Completing the square for a Hulthén potential with exponential terms

A particle in three dimensions has H = −∇² + V with V = −2/(e^r − 1) + e^(−r) (ħ²/2m = 1). E₀ is its lowest energy. Bound E₀ from below by factorizing H, and from above by a trial state.

Bounds are rounded outwards (lower ones down, upper ones up). Gaps, and the percentages by which bounds miss, come from the rounded numbers as printed.

The ground state has no node, so work among s states. On u = rψ, with u(0) = 0, H acts as −u″ + Vu. Put z = 1 − e^(−r) ∈ (0, 1), so that z′ = 1 − z and V = −2/z + 3 − z.

For real W(r), integrating ‖u′ + Wu‖² by parts gives H = A†A + U, with A = d/dr + W and U = V + W′ − W² (it is enough to treat u that vanish near r = 0). As A†A ≥ 0, E₀ ≥ inf U, and a number lies under U if the difference can be written with no negative term.

With W = a/z + b, U = −(a² + a)/z² + (−2ab + a − 2)/z + 3 − b² − z, and inf U is largest near a = −0.886 and b = 1.21. For W = 5/4 − 11/(12z),
  W′ = 11/(12z²) − 11/(12z) and W² = 121/(144z²) − 55/(24z) + 25/16
  U = 11/(144z²) − 5/(8z) + 23/16 − z
  z²(U + 1/9) = 11/144 − 5z/8 + 223z²/144 − z³ = (1 − z)[(z − 79/288)² + 95/82944] ≥ 0
so E₀ ≥ −1/9 > −0.11112.

With W = a/z + b + kz, U = −(a² + a)/z² + (−2ab + a − 2)/z − 2ak − b² + k + 3 − (2bk + k + 1)z − k²z², and inf U is largest near a = −1.00, b = 1.51 and k = −0.293. For W = −1/z + 38/25 − 3z/10,
  W′ = 1/z² − 1/z − 3/10 + 3z/10 and W² = 1/z² − 76/(25z) + 1819/625 − 114z/125 + 9z²/100
  U = 1/(25z) − 263/1250 + 53z/250 − 9z²/100
  z(U + 1/20) = 1/25 − 401z/2500 + 53z²/250 − 9z³/100 = (z − 3/5)²(1/10 − 9z/100) + (1/250)(1 − z)² ≥ 0
so E₀ ≥ −1/20 = −0.05.

With W = a/z + b + kz + sz², U = −(a² + a)/z² + (−2ab + a − 2)/z − 2ak − b² + k + 3 + (−2as − 2bk − k + 2s − 1)z − (2bs + k² + 2s)z² − 2ksz³ − s²z⁴, and inf U is largest near a = −1.00, b = 1.50, k = −0.262 and s = −0.0198. For W = −1/z + 3/2 − 21z/80 − z²/50,
  W′ = 1/z² − 1/z − 21/80 + 89z/400 + z²/25 and W² = 1/z² − 3/z + 111/40 − 299z/400 + 57z²/6400 + 21z³/2000 + z⁴/2500
  U = −3/80 − 3z/100 + 199z²/6400 − 21z³/2000 − z⁴/2500
  U + 19/400 = (1 − z)[(z − 3/4)²(23/2000 + z/2500) + (267/80000 − 507z/160000)] + 31/160000 ≥ 0
so E₀ ≥ −19/400 = −0.0475.

Upper bound. The mean energy of any trial state is at least E₀. The state u = z e^(−ar) has ⟨zⁿ⁺¹⟩/⟨zⁿ⟩ = (n + 3)/(2a + n + 3), and kinetic energy a(a + 1). So ⟨H⟩ = a(a + 1) − 2(a + 1) + 3 − 3/(2a + 3), which has a minimum near a = 0.257, and a = 1/4 gives E₀ ≤ 5/16 − 5/2 + 3 − 6/7 = −5/112 < −0.04464.

So −0.04750 ≤ E₀ ≤ −0.04464, a gap of 6.1% of the binding energy. Numerically (uncertified) E₀ ≈ −0.047038. On the same scale the lower bounds −0.11112, −0.05000 and −0.04750 miss it by 136%, 6.3% and 0.98%, and the upper by 5.1%. In the numerical state, and for the last W, ⟨A†A⟩ makes up under 1% of E₀ + 19/400 and ⟨U + 19/400⟩ the rest.